Ground-state energy of soft matter on a line with the soft-core repulsion 1/(1 + (r/1.45)¹²)

Identical classical particles lie on a line at mean density 1, with the pair energy v(r) = 1/(1 + (r/1.45)¹²). They may coincide. Bound e₀, the infimum of the energy per particle e over all periodic configurations, with any cell and any number of particles in it.

Bounds are rounded outwards (lower ones down, upper ones up). Unless stated otherwise, gaps come from the printed bounds, and shares of the gap are rounded so that they add up.

Poisson summation gives, for any smooth and rapidly falling radial h,
e = [ĥ(0) − h(0)]/2 + ½ Σ n (v − h)(r) + ½ Σ m ĥ(k),
where n is the mean number of partners at distance r, m ≥ 0 is the Bragg intensity at |k| > 0 (1 for each reciprocal vector of a lattice), and transforms use exp(−2πik·x). The first term is Cohn and Kumar's bound if h ≤ v and ĥ ≥ 0. Numerically v̂(0) = 2.933, and v̂ dips to −0.51 at k = 0.48, so h = v isn't allowed. The evenly spaced crystal has its first Bragg shell at 1.000, and putting that at the dip would take (1.000/0.48) = 2.1 particles per site.

The best trial crystal from a wider scan, and four of its rivals, with each pair on a site costing v(0) = 1. Both v and e use the unrounded r, and e covers all shells, with the tail bounded.
crystal | per site | first three r (n) on other sites | v(r) | e, at most
evenly spaced | 2 | 2 (4), 4 (4), 6 (4) | 0.0207, 5.15×10⁻⁶, 4.0×10⁻⁸ | 0.5414
evenly spaced | 3 | 3 (6), 6 (6), 9 (6) | 0.000163, 4.0×10⁻⁸, 3.1×10⁻¹⁰ | 1.001
evenly spaced | 1 | 1 (2), 2 (2), 3 (2) | 0.989, 0.0207, 0.000163 | 1.010
evenly spaced | 4 | 4 (8), 8 (8), 12 (8) | 5.15×10⁻⁶, 1.3×10⁻⁹, 9.7×10⁻¹² | 1.501
evenly spaced | 5 | 5 (10), 10 (10), 15 (10) | 3.54×10⁻⁷, 8.6×10⁻¹¹, <10⁻¹² | 2.01
Thick alternating slabs of two crystals do better: evenly spaced with 2 per site (volume 0.98 per particle, e ≤ 0.55236) and evenly spaced with 1 per site (volume 1.75 per particle, e ≤ 0.09481). The lever rule gives them 75/77 and 2/77 of the particles, so e₀ ≤ 0.5405.

A certificate of degree 3. With x = 0.25πr² and y = πk²/0.25, the transform takes x, x², x³ times e⁻ˣ to 0.5 − y, 0.75 − 3y + y², 1.875 − 11.25y + 7.5y² − y³ times 0.25^(−1/2) e⁻ʸ. So
h = (0.9997 + 0.151x + 0.07675x² − 0.06245x³) e⁻ˣ has
ĥ = 0.25^(−1/2) (1.01566875 + 0.3213125y − 0.391625y² + 0.06245y³) e⁻ʸ.
Interval arithmetic proves h ≤ v and ĥ ≥ 0. It's nearly tight at r = 0 (v = 1.000, h = 0.9997), r = 1.86 (v = 0.04796, h = 0.04782) and k = 0.54 (ĥ = 0.00037). With ĥ(0) = 2.0313 it gives e₀ ≥ 0.515.

Higher degrees, verified in the same way, with the best of five widths. Gaps are relative to the upper bound. The shells (uncertified) are the first with a weight over 0.001 in the relaxed optimum, the cheapest n, m ≥ 0 that obey Poisson's formula to that degree. No configuration need have them.
degree | x/πr² | r (n) | k (m) | lower bound | gap | seconds (for that width)
3 | 0.25 | 0 (0.85), 1.857 (3.76) | 0.544 (2.04) | 0.5165 | 4.4% | 0.07
7 | 0.25 | 0 (0.86), 1.86 (3.72), 3.72 (3.72) | 0.538 (2), 1.076 (2.01) | 0.5192 | 3.9% | 0.08
15 | 0.2 | 0 (0.86), 1.86 (3.72), 3.72 (3.72) | 0.538 (2), 1.075 (2) | 0.5192 | 3.9% | 0.2
Degrees 27 and 41 gave no better verified bound. So 0.5192 ≤ e₀ ≤ 0.5405.

The gap, from unrounded values, shell by shell in the best trial state (within a slab, m is multiplied by its density):
crystal, per site | shell | n or m | share of gap
evenly spaced, 2 | r = 0 | 1 | under 0.1%
evenly spaced, 2 | r = 1.96 | 4 | 15.5%
evenly spaced, 2 | k = 0.51 | 2.04 | 4.3%
evenly spaced, 2 | k = 1.02 | 2.04 | 9.7%
evenly spaced, 1 | r = 1.75 | 2 | 0.8%
evenly spaced, 1 | r = 3.5 | 2 | 0.6%
evenly spaced, 1 | k = 0.571 | 1.14 | under 0.1%
evenly spaced, 1 | k = 1.143 | 1.14 | 0.1%
The density difference between the slabs, which is intensity near k = 0, supplies 42.0%. Farther shells supply 27.0%.

The last h also proves e₀ ≥ 1.0192ρ − 0.5 at every density ρ. If no two particles are closer than r₀, h ≤ v is only needed beyond it, and degree 41 gives e ≥ 0.5210 for r₀ = 0.05, e ≥ 0.5263 for r₀ = 0.1 and e ≥ 0.5475 for r₀ = 0.2. So no configuration that keeps all particles 0.2 apart can reach e₀.

The relaxed optimum ignores that particles are indivisible. Its shells, unrounded, give the count X in a random interval of length 3.7 the variance 0.037, but an integer with that mean has at least 0.21. Averaging (X − 3)(X − 4) ≥ 0 gives Yamada's condition Σ n γ(r) ≥ 10.2, where γ is the overlap of two such windows, which ends at r = 3.7. So h + λγ ≤ v adds 5.1λ to the bound. With λ ≈ 0.052 and a new h of degree 15, 0.5216 ≤ e₀ ≤ 0.5405, which closes 11% of the gap. The first shells move to r (n) = 0 (0.88), 1.872 (3.68), 2.375 (0.082), 3.595 (1).